Ground state of 11 particles with the Riesz repulsion 1/r² on a hemisphere

11 identical classical particles lie on the part z ≥ 0 of the sphere ρ² + z² = 1 (ρ is the distance from the z axis). Each of the 55 pairs adds v = 1/r², with r the straight-line distance. Enclose the lowest energy E₀ over all configurations.

Bounds, including the cost of any other n, are rounded outwards (lower ones down, upper ones up) after allowing for numerical error, which can move even a round value. Gaps come from the printed bounds.

The tangent in r² at r = 1.48 gives v ≥ 0.91307 − 0.20843r² (rounded outwards). All points lie in a ball of squared radius 1, so Σ_pairs r² ≤ 121, and E₀ ≥ 24.9. A regular 11-gon at ρ = 1 has the distances 0.563, 1.081, 1.511, 1.819, 1.98. Unrounded, they give v = 3.150, 0.8553, 0.4377, 0.3021, 0.2552, so E₀ ≤ 55.1.

The best of 600 numerical descents (point group Cs), with its particles grouped by place on the meridian, and with distances and energies from the unrounded positions:
particles | ρ | z | azimuths φ (°) | nearest r | Σv within
4 | 0.63 to 0.64 | 0.77 | 26 117 206 296 | 0.86 to 0.91 | 6.159
7 | 1 | 0 | 0 53 103 155 206 257 310 | 0.85 to 0.86 | 14.007
Pairs between rows add 18.150. The total, verified and rounded up, gives E₀ ≤ 38.316.

Let K(x, x′) = Σ_m K_m(s, s′) cos m(φ − φ′), s being the place on the meridian. If each K_m is a positive semidefinite form in a few functions of s, then Σ_ij K, with i = j included, is a sum of squares. Subtracting it and sharing the one-body terms among the pairs gives E₀ ≥ 55 min [v − 2K(x, x′) + W(x) + W(x′)] with W = −K(x, x)/10. With functions adapted to the trial configuration above, a semidefinite program picks K at sampled positions, and the minimum is then bounded rigorously on small cells that cover all positions. Its dual, the relaxed optimum, is a pair distribution that no configuration need have. The table gives its (uncertified) particle count and mean z in zones cut midway between the rows above. Gaps are relative to 11a|v′(a)| = 29.9, with a = 0.858 the median nearest distance.
functions for m = 0, 1, … | relaxed optimum | lower bound | gap | seconds
3 1 1 | 1.87 at 0.93, 9.13 at 0.01 | 30.00 | 28% | 6.4
4 2 2 1 | 2.96 at 0.81, 8.04 at ≈0 | 35.72 | 8.7% | 6.3
5 4 3 2 2 1 | 3.59 at 0.79, 7.41 at ≈0 | 38.114 | 0.68% | 7.4
7 5 5 4 3 3 2 2 1 | 3.74 at 0.78, 7.26 at ≈0 | 38.240 | 0.25% | 10
9 7 7 6 6 5 5 4 3 3 2 1 1 | 3.76 at 0.78, 7.24 at ≈0 | 38.258 | 0.19% | 10

A harmonic costs nothing on a thin ring where its own sum vanishes. On the trial's largest row, the unrounded angles give Σ_ij cos m(φ − φ′) = 2×10⁻⁵, 1×10⁻⁶, 0.01, 0.02, 4×10⁻⁶, 0.0007, 48.87, 0.0007, 5×10⁻⁵, 0.13, 0.16, 8×10⁻⁶ for m = 1 to 12. Of the best kernel's gap of 0.058 (with shares from unrounded values), 61% is the trial's Σ_ij K, led by m = 0 (30%), m = 4 (11%), m = 7 (8%) and m = 8 (6%). Passing from sampled positions to whole cells loses 7%, and the rest is pairs above the minimum.

The number n of particles with z > cos(23π/64) ≈ 0.428 is 4 in the trial and 3.76 in the best kernel's relaxed optimum. Once n is fixed, pairs with two, one or no particles there can have separate minima. For n = 4 a new kernel gives 6 × 0.756996 + 28 × 0.714005 + 21 × 0.655428 ≥ 38.298. One more kernel is made for n = 0 to 3 together and one for n = 5 to 11 together (31 s in all), and each n takes the best bound from any kernel, the earlier ones included:
n | E, at least
0 to 1 | 40.323
2 | 39.701
3 | 38.657
4 | 38.298
5 | 39.373
6 | 40.392
7 to 11 | 41.220
Every ground state thus has n = 4, and any other n costs at least 0.34 more. In all, 38.298 ≤ E₀ ≤ 38.316, a gap of 0.060% against the tangent's 45%.